Casimir bounds for Cr₁₀ as a ring of 5 with a dangling site on each vertex

All 10 sites are Cr³⁺ (s = 3/2). H = Σ J Sᵢ·Sⱼ over 10 bonds (model values, cm⁻¹):
J = 6 on 1–2, 1–5, 1–6, 2–3, 2–7, 3–4, 3–8, 4–5, 4–9, 5–10
Bound E₀, the lowest of its 1,048,576 energies, by splitting H into solvable pieces.

Bounds are rounded outwards (lower ones down, upper ones up). Gaps, the slack and its shares come from the printed numbers.

If H is a sum of pieces, E₀ is at least the sum of their lowest eigenvalues. S(A) sums the spins on the sites A, so S(A)² = Σ s(s+1) + 2Σ Sᵢ·Sⱼ. Two such spins of sizes a and b, coupled to c (written a ⊗ b → c), have S(A)·S(B) = [c(c+1) − a(a+1) − b(b+1)]/2. Images are under the 10 symmetries generated by (2 5)(3 4)(7 10)(8 9) and (1 2 3 4 5)(6 7 8 9 10).

Minimizing each bond, E₀ ≥ −10×6×(3/2)×(3/2 + 1) = −225. That would need S₁·S(2,5,6) = −3×3.75 = −11.25, below its minimum −8.25.

A star is a site with some of its neighbours. A linear program shares the couplings among stars:
  3 S₁·S(2,6) ≥ −3×(3/2)×(3 + 1) = −18 [10 images]
Pairs in several pieces get their full J: 2×3 = 6 on 1–2, 1–6 (and pairs equivalent by symmetry). So E₀ ≥ −10×18 = −180.

S(A)², S(B)² and S(A)·S(B) commute, so mixed pieces are solvable too, bonded or not:
  −(48/89) S₁·S(3,4,7,10) + (9/89) S(3,4,7,10)² is least at 3/2 ⊗ 4 → 11/2: −(48/89)×6 + (9/89)×20 = −108/89 [5 images]
  (258/89) S₁·S(2,5,6) + (43/89) S(2,5,6)² is least at 3/2 ⊗ 9/2 → 3: (258/89)×(−33/4) + (43/89)×(99/4) = −4257/356 [5 images]
  −(18/89) S(1,6)·S(3,8) + (69/89) S(1,6)² + (69/89) S(3,8)² is least at 0 ⊗ 0 → 0: −(18/89)×0 + (69/89)×0 + (69/89)×0 = 0 [5 images]
  −(56/89) S₆·S(2,5) + (14/89) S(2,5)² is least at 3/2 ⊗ 3 → 9/2: −(56/89)×(9/2) + (14/89)×12 = −84/89 [5 images]
Pairs in several pieces get their full J: 2×258/89 + 18/89 = 6 on 1–2; 86/89 + 28/89 − 18/89 − 2×48/89 = 0 on 1–3; 258/89 + 2×138/89 = 6 on 1–6; 86/89 + 18/89 − 48/89 − 56/89 = 0 on 1–7; 18/89 − 18/89 = 0 on 1–8, 6–8 (and pairs equivalent by symmetry). Subtract the squares' s(s+1) terms, (2345/89)×(15/4) = 35175/356. So E₀ ≥ −5×108/89 − 5×4257/356 − 5×84/89 − 35175/356 = −15075/89.

Any state's mean energy bounds E₀ from above. A collinear state with 2, 4, 5, 6, 8 down frustrates 4–5 and gives −9×13.5 + 13.5 = −108. In a coupled state Sᵢ acts as gᵢS(A) (projection theorem), with g = 1 at first. Joining A to B adds the energy K times the product S(A)·S(B), where K = Σ J gᵢgⱼ over the bonds between them:
  Align S(3,7) to 3: g = 1/2.
  Align S(4,10) to 3: g = 1/2.
  Align S(5,6) to 3: g = 1/2.
  S₁ with S(5,6), 3/2 ⊗ 3 → 3/2: product (3.75 − 3.75 − 12)/2 = −6, K = 2×6×(1/2) = 6, energy −36; g scales by (3.75 − 6)/3.75 = −3/5 and 8/5.
  S(1,5,6) with S(4,10), 3/2 ⊗ 3 → 3/2: product (3.75 − 3.75 − 12)/2 = −6, K = 2×6×(1/2)×(4/5) = 4.8, energy −28.8; g scales by (3.75 − 6)/3.75 = −3/5 and 8/5.
  S(1,4,5,6,10) with S₈, 3/2 ⊗ 3/2 → 3: product (12 − 3.75 − 3.75)/2 = 2.25, K = 0, energy 0; g scales by 1/2 and 1/2.
  S(1,4,5,6,8,10) with S₉, 3 ⊗ 3/2 → 3/2: product (3.75 − 12 − 3.75)/2 = −6, K = 6×(2/5) = 2.4, energy −14.4; g scales by (12 − 6)/3.75 = 8/5 and −3/5.
  S(1,4,5,6,8,9,10) with S₂, 3/2 ⊗ 3/2 → 3: product (12 − 3.75 − 3.75)/2 = 2.25, K = 6×(36/125) = 1.728, energy 3.888; g scales by 1/2 and 1/2.
  S(1,2,4,5,6,8,9,10) with S(3,7), 3 ⊗ 3 → 0: product (0 − 12 − 12)/2 = −12, K = 2×6×(1/2)×(1/2) + 6×(8/25)×(1/2) + 6×(2/5)×(1/2) = 5.16, energy −61.92.
So E₀ ≤ −36 − 28.8 − 14.4 + 3.888 − 61.92 = −137.232, with S = 0.

method | certified E₀ | relative gap to −154.42
10 bonds | ≥ −225.00 | 46%
+ 20 stars | ≥ −180.00 | 17%
20 pieces as above | ≥ −169.39 | 9.7%
SDP, ⟨O†O⟩ ≥ 0 for O linear in the spins (7 moments, <0.1 s) | ≥ −203.52 | 32%
SDP, O quadratic (128 moments, 0.1 s) | ≥ −156.77 | 1.5%
collinear | ≤ −108.00 | 30%
coupled | ≤ −137.23 | 11%
matrix-product state (80 multiplets kept, S = 0, 2 s) | ≤ −154.42 | 0

Uncertified ⟨Sᵢ·Sⱼ⟩, averaged over images, in the matrix-product state (coupled state in brackets): −1.98 (−1.93) on 1–2, −3.17 (−2.64) on 1–6. The last split's slack, −154.42 + 169.39 = 14.97, divides among its pieces by how far their means in that state (from unrounded correlations) exceed their minima:
piece | mean | minimum | share with images
−(18/89) S(1,6)·S(3,8) + (69/89) S(1,6)² + (69/89) S(3,8)² | 1.82 | 0 | 61%
(258/89) S₁·S(2,5,6) + (43/89) S(2,5,6)² | −11.36 | −4257/356 | 20%
−(48/89) S₁·S(3,4,7,10) + (9/89) S(3,4,7,10)² | −0.80 | −108/89 | 14%
−(56/89) S₆·S(2,5) + (14/89) S(2,5)² | −0.78 | −84/89 | 5%